Certifying the spin gap of a C₁₀H₁₀ hydrocarbon with one triangle in the Hubbard model

The molecule is C₁₀H₁₀, with the SMILES C=CC(=C)C=CC=C1C=C1. Its 10 carbons, numbered in that order, have one π orbital each, and the 10 bonds are 1–2–3–4, 5–6–7–8–9–10, 3–5 and 8–10. The Hamiltonian is H = −t Σ hᵢⱼ + U Σ nᵢ↑nᵢ↓, where hᵢⱼ = Σσ (c†ᵢσ cⱼσ + h.c.) hops along a bond. Here t = 1 and U = 1, so energies are in units of t.

For 10 π electrons in this finite lattice model, E(S) is the lowest energy with total spin S. Which spin lies lowest, and by how much?

Bounds are rounded outwards (lower ones down, upper ones up). Gaps and percentages come from the rounded numbers.

The Hückel levels are −2.240, −1.940, −1.255, −0.697, −0.132, 0.598, 1 (twice), 1.659 and 2.007, so 10 free electrons close a shell below a gap of 0.730. Atom by atom, the frontier orbitals are (0.07, 0.01, −0.07, −0.54, 0.52, 0.14, −0.50, −0.21, 0.24, 0.24) at −0.132 and (0.50, −0.30, −0.32, 0.54, −0.05, 0.35, −0.16, −0.25, 0.16, 0.16) at 0.598. The odd ring on atoms 8, 9 and 10 puts the graph outside Lieb's theorem. The table has the first four of the six possible spins.

S | multiplets | free electrons | E(S) ≤ (Lanczos vector)
0 | 19,404 | −12.53 | −10.153
1 | 29,700 | −11.80 | −9.546
2 | 12,375 | −10.10 | −8.232
3 | 1,925 | −7.85 | −6.405

The trial states suggest Δ = E(1) − E(0) ≈ 0.607, but a positive lower bound on Δ needs a lower bound on E(1) above −10.153. We minimize ⟨H⟩ over moments for which ⟨A†B⟩ is a positive semidefinite matrix, and verify the dual solution in interval arithmetic. The sector enters as ⟨A†Z⟩ = 0 for Z = Σnᵢ − 10 and the total Sᶻ − S and S⁺, which annihilate a multiplet's top state. Moments are averaged over the symmetry (9↔10). Rung 0 draws A and B from 1, cᵢσ, nᵢ, nᵢ↑nᵢ↓, cᵢ↑cᵢ↓ and the spins Sᵢ, and each later rung adds a family, all together with adjoints, spin-rotated images and i ↔ j.

rung | added | moments | seconds | E(0) ≥ | E(1) ≥ | Δ ≥ | Δ ≤
0 | – | 276 and 505 | 0.6 | −12.116 | −11.519 | −1.366 | 2.570
1 | nᵢ↓cᵢ↑ on the 10 atoms | 386 and 725 | 1.2 | −10.295 | −9.728 | 0.425 | 0.749
2 | Sᶻᵢcⱼ↑ + S⁻ᵢcⱼ↓ on the 10 bonds | 751 and 1483 | 4.9 | −10.200 | −9.614 | 0.539 | 0.654
3 | Sᶻᵢcₖ↑ + S⁻ᵢcₖ↓ on the 9 pairs i, k two bonds apart | 1276 and 2651 | 18 | −10.178 | −9.595 | 0.558 | 0.632
4 | c†ⱼ↓cᵢ↑cᵢ↓ on the 10 bonds | 1992 and 4133 | 59 | −10.173 | −9.581 | 0.572 | 0.627

Rung 1 is the first to prove Δ > 0, and the last bracket is 9.1% as wide as the expected gap. For the other spins, rung 1 without the condition on S⁺ gives E(S) ≥ −8.410 for all S ≥ 2. So the ground state is a singlet, and these bounds put every other spin at least 0.572 higher. The differences of each rung's two lower bounds, 0.567, 0.586, 0.583 and 0.592 from rung 1 on, are only estimates. At rung 2, a rotation-invariant mixture with only ⟨S²⟩ ≥ 2 has 751 moments and gives E(1) ≥ −10.200, a loss of 0.586. Keeping Sᶻ = 1 but dropping the condition on S⁺ gives −9.614, with no loss at these digits.

Some uncertified moments at rung 4, beside the symmetry-averaged trial states', are:

moment | S = 0, optimum | S = 0, trial | S = 1, optimum | S = 1, trial
⟨Sᶻ₁⟩ | 0.000 | 0.000 | 0.123 | 0.122
⟨Sᶻ₂⟩ | 0.000 | 0.000 | 0.019 | 0.015
⟨Sᶻ₃⟩ | 0.000 | 0.000 | 0.044 | 0.044
⟨Sᶻ₄⟩ | 0.000 | 0.000 | 0.338 | 0.345
⟨Sᶻ₅⟩ | 0.000 | 0.000 | 0.125 | 0.126
⟨Sᶻ₆⟩ | 0.000 | 0.000 | 0.089 | 0.089
⟨Sᶻ₇⟩ | 0.000 | 0.000 | 0.109 | 0.112
⟨Sᶻ₈⟩ | 0.000 | 0.000 | 0.077 | 0.076
⟨h₁₂⟩ | 1.772 | 1.779 | 1.543 | 1.558
⟨h₂₃⟩ | 0.801 | 0.792 | 0.985 | 0.976
⟨h₃₄⟩ | 1.505 | 1.522 | 0.999 | 0.988
⟨h₃₅⟩ | 0.937 | 0.926 | 1.134 | 1.147
⟨h₅₆⟩ | 1.436 | 1.445 | 1.163 | 1.162
⟨h₆₇⟩ | 1.146 | 1.141 | 1.228 | 1.235
⟨h₇₈⟩ | 1.275 | 1.279 | 1.107 | 1.100
⟨h₈₉⟩ | 0.937 | 0.937 | 0.962 | 0.971
electrons per orbital at −0.697 | 1.968 | 1.969 | 1.937 | 1.959
electrons per orbital at −0.132 | 1.940 | 1.959 | 1.042 | 1.022
electrons per orbital at 0.598 | 0.058 | 0.045 | 0.958 | 0.986
electrons per orbital at 1.000 | 0.021 | 0.019 | 0.038 | 0.023

For other values of U the first rungs give these lower bounds on Δ.

U | E(0) ≤ | E(1) ≤ | difference | rung 1 | rung 2
2 | −8.193 | −7.663 | 0.530 | −0.025 | 0.307
4 | −5.518 | −5.144 | 0.374 | −0.654 | −0.032
8 | −3.130 | −2.937 | 0.193 | −0.785 | −0.145
16 | −1.627 | −1.529 | 0.098 | −0.517 | −0.096